Free energy of the lattice gas with at most two particles to a bond on the stacked triangular lattice

The infinite stacked triangular lattice has a site at each integer (x,y,z). Bonds join sites that differ by (1,0,0), (0,1,0), (0,0,1) or (1,−1,0). Each site holds n = 0 to 2 particles, and cᵢⱼ is 1 if nᵢ + nⱼ > 2 and otherwise 0. The Boltzmann weight has a factor (1 − cᵢⱼ) for each bond and (1/3)^nᵢ for each site. Z sums these weights on a box of N sites with free boundaries. Bound p = lim (ln Z)/N, which is −βf per site.

Bounds are rounded outwards (lower ones down, upper ones up), and the gaps between them come from the printed numbers.

Give the states 0, 1, 2 independent probabilities (3/4, 1/4, 0) on every site, which breaks no exclusion. By Gibbs–Bogoliubov, p is at least any state's entropy plus its mean log weight, here 0.5623 + (1/4) ln(1/3), so p ≥ 0.2876.

Order the sites by z, then y, then x, and write the weight as a product of one factor W per site, which depends on that site and on a few earlier ones, its shield. Summing over the last site turns its W into a number R(shield), and so on backwards, so each site multiplies Z by between min R and max R. Moving a positive factor from some sites in one W to their translates in another leaves p unchanged, and can make R more even. Site 0 is the origin, and its shield is the first k of 1, 2, … = (−1,0,0), (1,−1,0), (0,−1,0), (0,0,−1), (2,−1,0), (0,1,−1), (−1,1,−1), (1,0,−1), (−1,2,−1), (1,1,−1), (0,2,−1), (−2,0,0). States that break an exclusion within the shield cannot occur, and are left out.

With nothing moved, only the sites that interact with site 0 matter.
With the exclusion already obeyed on 1–3 and 2–3, W = (1 − c₀₁)(1 − c₀₂)(1 − c₀₃)(1 − c₀₄) · (1/3)^n₀, so R(0000) = 1 + 1/3 + 1/9 = 13/9, R(0001) = R(0010) = R(0011) = R(0100) = R(0101) = R(0110) = R(0111) = R(1000) = R(1001) = R(1010) = R(1011) = R(1100) = R(1101) = R(1110) = R(1111) = 1 + 1/3 = 4/3, and otherwise R = 1.
Hence 1 ≤ e^p ≤ 13/9, and 0.000 ≤ p ≤ 0.368.

At k = 4, move factors from 1 to 0; 2 to 0; 3 to 0 and 4 to 0.
With the exclusion already obeyed on 1–3 and 2–3, W = (1 − c₀₁)(1 − c₀₂)(1 − c₀₃)(1 − c₀₄) · (1/3)^n₀ · (29/30)^(4n₀² − n₁² − n₂² − n₃² − n₄²). The 42 sums run from R(0002) = 1.145 to R(2202) = 1.502.
Hence, rounding outwards, 1.145 ≤ e^p ≤ 1.503, and 0.135 ≤ p ≤ 0.408.

Next, arbitrary moved factors are optimized for each side separately, the lower one by a local search. The upper bound is then the Markov entropy decomposition, which replaces the entropy per site by that of a site given its shield. Gaps are relative to Δ ≈ 0.296, the midpoint of the best bounds.
k | shield states | p ≥ | p ≤ | gap/Δ | time
4 | 42 | 0.291 | 0.314 | 7.8% | 0.4 s
5 | 93 | 0.292 | 0.303 | 3.7% | 0.5 s
6 | 186 | 0.292 | 0.303 | 3.7% | 0.7 s
7 | 341 | 0.2939 | 0.3026 | 2.9% | 0.7 s
8 | 713 | 0.29584 | 0.29663 | 0.27% | 1 s
9 | 1,488 | 0.29584 | 0.29662 | 0.26% | 2 s
10 | 3,193 | 0.29584 | 0.29660 | 0.26% | 5 s
11 | 6,014 | 0.29584 | 0.29658 | 0.25% | 11 s
12 | 13,580 | 0.29584 | 0.29654 | 0.24% | 37 s

Adding (1,0,−1) at k = 8 divides the gap by 11, while adding (0,1,−1) at k = 6 doesn't change it to the digits shown. The Bethe approximation, 0.29637, is not excluded by the bounds. At k = 7, the upper bound is 0.368 with nothing moved, 0.3205 with one-site factors, 0.3031 with pairs and 0.3026 with triples, as with all factors.

The local distribution that attains the k = 12 upper bound has, uncertified, ⟨nᵢ⟩ = 0.249, against 0.250 in the product state. With the weight (1/3)^(nᵢ) changed to w^(nᵢ), the bounds on p are these.
w | product state ≥ | k = 7 ≥ | k = 7 ≤
1/8 | 0.117 | 0.1230 | 0.1246
1/5 | 0.182 | 0.1895 | 0.1934
1/4 | 0.223 | 0.2308 | 0.2362
1/3 | 0.287 | 0.2939 | 0.3026
2/5 | 0.336 | 0.340 | 0.352
1/2 | 0.405 | 0.405 | 0.421
2/3 | 0.510 | 0.510 | 0.525